Local energies for the quantum Blume–Capel model on a square

The bonds ⟨ij⟩ are 1–2, 1–4, 2–3, 3–4. For spins 1, H = Σ J SᵢᶻSⱼᶻ + Σ D (Sᵢᶻ)² − Σ h Sᵢˣ. Enclose the lowest eigenvalue E₀ for
  (a) J = −3; D = 3; h = 4
  (b) J = −1; D = 3; h = 2

Bounds are rounded outwards (lower ones down, upper ones up). Percentages come from the rounded numbers as printed.

(a) To avoid roots, write each coefficient as ψ times √2 for every site with Sᶻ = 0. No off-diagonal element is positive, so by Perron–Frobenius some ground state is nonnegative and has every symmetry. Up to the site permutations (1 2 3 4) and (1 3), and flipping all spins, the amplitudes (with their weights) are ψ₁ on ↑↑↑↑ (2), ψ₂ on ↑↑↑0 (16), ψ₃ on ↑↑↑↓ (8), ψ₄ on ↑↑00 (32), ψ₅ on ↑↑0↓ (32), ψ₆ on ↑↑↓↓ (4), ψ₇ on ↑0↑0 (16), ψ₈ on ↑0↑↓ (16), ψ₉ on ↑000 (64), ψ₁₀ on ↑00↓ (32), ψ₁₁ on ↑0↓0 (16), ψ₁₂ on ↑↓↑↓ (2), ψ₁₃ on 0000 (16). The weight w counts the configurations that share an amplitude, times 2 for each site with Sᶻ = 0. H is symmetric for the squared norm Σ wψ², and ⟨H⟩ = Σ wψ(Hψ)/Σ wψ². On the amplitudes, H acts as
  (Hψ)₁ = −16ψ₂
  (Hψ)₂ = −2ψ₁ + 3ψ₂ − 2ψ₃ − 8ψ₄ − 4ψ₇
  (Hψ)₃ = −4ψ₂ + 12ψ₃ − 8ψ₅ − 4ψ₈
  (Hψ)₄ = −4ψ₂ + 3ψ₄ − 4ψ₅ − 8ψ₉
  (Hψ)₅ = −2ψ₃ − 4ψ₄ + 9ψ₅ − 2ψ₆ − 4ψ₁₀ − 4ψ₁₁
  (Hψ)₆ = −16ψ₅ + 12ψ₆
  (Hψ)₇ = −4ψ₂ + 6ψ₇ − 4ψ₈ − 8ψ₉
  (Hψ)₈ = −2ψ₃ − 4ψ₇ + 15ψ₈ − 8ψ₁₀ − 2ψ₁₂
  (Hψ)₉ = −4ψ₄ − 2ψ₇ + 3ψ₉ − 4ψ₁₀ − 2ψ₁₁ − 4ψ₁₃
  (Hψ)₁₀ = −4ψ₅ − 4ψ₈ − 8ψ₉ + 9ψ₁₀
  (Hψ)₁₁ = −8ψ₅ − 8ψ₉ + 6ψ₁₁
  (Hψ)₁₂ = −16ψ₈ + 24ψ₁₂
  (Hψ)₁₃ = −16ψ₉
The row sums are −16, −13, −4, −13, −7, −4, −10, −1, −13, −7, −10, 8, −16, so E₀ ≥ −16 (Gershgorin).

For any positive ψ, the lowest level is a weighted average of the entry-by-entry ratios Hψ/ψ, as the overlap of ψ with that nonnegative ground state shows. So the least ratio is a lower bound (Barta), while ⟨H⟩ is an upper bound. ψ = (5, 4, 2, 4, 3, 2, 3, 2, 4, 3, 3, 1, 5) gives Hψ = (−64, −46, −24, −48, −21, −24, −38, −12, −48, −25, −38, −8, −64), with ratios of about −12.8, −11.5, −12, −12, −7, −12, −12.67, −6, −12, −8.33, −12.67, −8, −12.8. The least gives E₀ ≥ −64/5 = −12.8, and ⟨H⟩ = (−640 − 2944 − 384 − 6144 − 2016 − 192 − 1824 − 384 − 12288 − 2400 − 1824 − 16 − 5120)/(50 + 256 + 32 + 512 + 288 + 16 + 144 + 64 + 1024 + 288 + 144 + 2 + 400) = −1292/115 ≤ −11.2347.

ψ = (19, 14, 6, 14, 8, 6, 11, 5, 14, 8, 10, 3, 19) gives Hψ = (−224, −164, −68, −158, −80, −56, −122, −51, −164, −92, −116, −8, −224), with ratios of about −11.79, −11.71, −11.33, −11.29, −10, −9.33, −11.09, −10.2, −11.71, −11.5, −11.6, −2.67, −11.79. The least gives E₀ ≥ −224/19 ≥ −11.7895, and ⟨H⟩ = (−8512 − 36736 − 3264 − 70784 − 20480 − 1344 − 21472 − 4080 − 146944 − 23552 − 18560 − 48 − 68096)/(722 + 3136 + 288 + 6272 + 2048 + 144 + 1936 + 400 + 12544 + 2048 + 1600 + 18 + 5776) ≤ −11.4770.

Hence −11.7895 ≤ E₀ ≤ −11.4770, a gap of 2.7% of the trial energy's depth below the best unsymmetrized configuration (at 0). Numerically (uncertified) E₀ ≈ −11.4950, so the lower bound has 94% of the slack.

(b) Now
  (Hψ)₁ = 8ψ₁ − 8ψ₂
  (Hψ)₂ = −ψ₁ + 7ψ₂ − ψ₃ − 4ψ₄ − 2ψ₇
  (Hψ)₃ = −2ψ₂ + 12ψ₃ − 4ψ₅ − 2ψ₈
  (Hψ)₄ = −2ψ₂ + 5ψ₄ − 2ψ₅ − 4ψ₉
  (Hψ)₅ = −ψ₃ − 2ψ₄ + 9ψ₅ − ψ₆ − 2ψ₁₀ − 2ψ₁₁
  (Hψ)₆ = −8ψ₅ + 12ψ₆
  (Hψ)₇ = −2ψ₂ + 6ψ₇ − 2ψ₈ − 4ψ₉
  (Hψ)₈ = −ψ₃ − 2ψ₇ + 11ψ₈ − 4ψ₁₀ − ψ₁₂
  (Hψ)₉ = −2ψ₄ − ψ₇ + 3ψ₉ − 2ψ₁₀ − ψ₁₁ − 2ψ₁₃
  (Hψ)₁₀ = −2ψ₅ − 2ψ₈ − 4ψ₉ + 7ψ₁₀
  (Hψ)₁₁ = −4ψ₅ − 4ψ₉ + 6ψ₁₁
  (Hψ)₁₂ = −8ψ₈ + 16ψ₁₂
  (Hψ)₁₃ = −8ψ₉
The row sums are 0, −1, 4, −3, 1, 4, −2, 3, −5, −1, −2, 8, −8, so E₀ ≥ −8.

ψ = (2, 2, 1, 2, 1, 1, 2, 1, 3, 2, 2, 1, 5) gives Hψ = (0, −1, 2, −8, −5, 4, −6, −3, −13, −2, −4, 8, −24), with ratios of about 0, −0.5, 2, −4, −5, 4, −3, −3, −4.33, −1, −2, 8, −4.8. The least gives E₀ ≥ −5, and ⟨H⟩ = (−32 + 16 − 512 − 160 + 16 − 192 − 48 − 2496 − 128 − 128 + 16 − 1920)/(8 + 64 + 8 + 128 + 32 + 4 + 64 + 16 + 576 + 128 + 64 + 2 + 400) = −928/249 ≤ −3.7269.

ψ = (3, 4, 2, 6, 3, 2, 6, 3, 10, 5, 6, 2, 19) gives Hψ = (−8, −13, −2, −24, −11, 0, −18, −3, −42, −17, −16, 8, −80), with ratios of about −2.67, −3.25, −1, −4, −3.67, 0, −3, −1, −4.2, −3.4, −2.67, 4, −4.21. The least gives E₀ ≥ −80/19 ≥ −4.2106, and ⟨H⟩ = (−48 − 832 − 32 − 4608 − 1056 − 1728 − 144 − 26880 − 2720 − 1536 + 32 − 24320)/(18 + 256 + 32 + 1152 + 288 + 16 + 576 + 144 + 6400 + 800 + 576 + 8 + 5776) ≤ −3.9815.

Hence −4.2106 ≤ E₀ ≤ −3.9815, a gap of 5.8% of the trial energy's depth below the best unsymmetrized configuration (at 0). Numerically E₀ ≈ −4.0207, so the lower bound has 83% of the slack.